Extended Bose–Hubbard model on the honeycomb lattice with second neighbours at filling 1/2

Each site of the infinite honeycomb lattice with second neighbours (short bonds to first and long bonds to second neighbours) holds any number of bosons, n = b†b. A site has 3 short bonds and 6 long bonds.
H = −Σ_short K_ij − ½ Σ_long K_ij + (2/3) Σ_short n_i n_j + (1/3) Σ_long n_i n_j + Σ u_i, with K_ij = b_i†b_j + h.c. and u = 3n(n − 1).
Bound e, the lowest energy per site at mean density ⟨n⟩ = 1/2.

Bounds and percentage ranges are rounded outwards (lower ends down, upper ends up). Gaps and other percentages come from the printed numbers.

Anderson's bound writes H as a sum of overlapping cluster Hamiltonians h, each at least its lowest level. A chemical potential handles the density: replacing u by v = u + 1.1n shifts e by 0.55. Each h conserves N = Σ n, so small N can be diagonalized (levels at or near the minimum are rounded down, to certified floors). For the tail of large N, h is bounded by a sum of one-site floors, since ±K_ij ≤ n_i + n_j, and n_i n_j ≥ 0.
A short bond has h = −K₁₂ + (2/3)n₁n₂ + (1/6)(v₁ + v₂). On |1, 1⟩, |2, 0⟩ (symmetrized) it is [31/30, −2; −2, 41/30]. For N = 0…4 the lowest levels are 0, −0.8167, −0.807, 0.031, 1.698. For whole n the floor is 0.5n² − (79/60)n ≥ n − 79/30 on each end, so h ≥ N − 79/15, which is at least −0.2667 from N = 5 on.
A long bond has 1/2 times the h of a short bond.
So e ≥ −0.55 + 3/2 × (−0.8167) + 3 × (−0.4084) ≥ −3.001.

For the star of bonds around a site, let h be 0.57u + 1.1n at the centre, plus the mean of 0.21u + 0.65n − 1.5K + n n_centre over its 3 short neighbours, plus the mean of 0.22u + 0.62n − 1.5K + n n_centre over its 6 long neighbours. For N = 0…8 the lowest levels are 0, −0.52, −0.773, −0.907, −0.9644, −0.965, −0.919, −0.831, −0.704, and none is below −0.541 from there to N = 25. For whole n the floor is 1.71n² − 3.61n ≥ 0.3n − 2.2 on the centre, 0.21n² − (37/75)n ≥ 0.3n − 56/75 on each of 3 tips and 0.11n² − (77/300)n ≥ 0.3n − 0.68 on each of 6 tips, so h ≥ 0.3N − 8.52, which is at least −0.72 from N = 26 on. The stars add up to H with u replaced by u + 2.37n, so e ≥ −1.185 − 0.965 ≥ −2.150.

Trial states bound e from above. The best Gutzwiller product of one-site states that was found has probabilities P(0), P(1), … ≈ 0.561, 0.381, 0.055, 0.003, <0.001, … with |⟨b⟩| = 0.69. From its unrounded amplitudes, on-site energy 0.3824, neighbours' interaction 0.5 and hopping −2.853 give e ≤ −1.970. Products of clusters of 2 sites, holding 1/3 of the short bonds, give −1.980. Those of 3 sites, holding 4/9 of the short bonds and 1/9 of the long bonds, give −1.987. Those of 4 sites, holding 1/2 of the short bonds and 1/4 of the long bonds, give −1.993.

In the table, a cluster's bonds first have equal weights within a class, each with its share of its ends. Then each u, n, K_ij and n_i n_j gets its own weight. The chemical potential is optimized for every entry. Sectors up to the listed N are certified one by one, on symmetric states, which hold the lowest level by Perron–Frobenius. A 4-clique is four mutually bonded sites. An asterisk means that the tail's floor is reached, so a higher N could do better. Gaps from the reweighted bounds to −1.993 are relative to T = 2.85, the size of the hopping energy in the cluster product.
clusters | sites | N ≤ | states in the largest sector | e ≥ (equal) | e ≥ (reweighted) | gap | seconds
bonds | 2, 2 | 24 | 13 | −3.001 | −3.001 | 35% | 0.2
triangles | 3, 3, 3 | 8 | 25 | −2.483 | −2.475 | 17% | 0.2
4-cliques | 4 | 10 | 67 | −2.431 | −2.431 | 15% | 0.1
stars | 10 | 24 | 83762 | −2.152 | −2.150* | 5.5% | 49

For the stars, leaving the weights of n or of u unoptimized gives −2.151 or −2.152. With all weights free, also making equivalent sites agree on every P(n) up to n = 4 adds nothing visible. Thus −2.150 ≤ e ≤ −1.993, and the Gutzwiller bound is too high by 0.80% to 6.4% of T.

With the hopping scaled by s, using reweighted 4-cliques:
s | e ≥ | Gutzwiller e ≤ | its largest |⟨b⟩|
1/4 | −0.273 | 0.029 | 0.61
1/2 | −0.971 | −0.587 | 0.66
3/4 | −1.695 | −1.265 | 0.68
5/4 | −3.171 | −2.689 | 0.69
3/2 | −3.914 | −3.416 | 0.70
2 | −5.405 | −4.884 | 0.70
As e is concave in s, the true hopping energy at s = 1 is at least (−5.405 + 1.993)/1 = −3.412 and at most (−1.993 + 0.273)/0.75 < −2.293.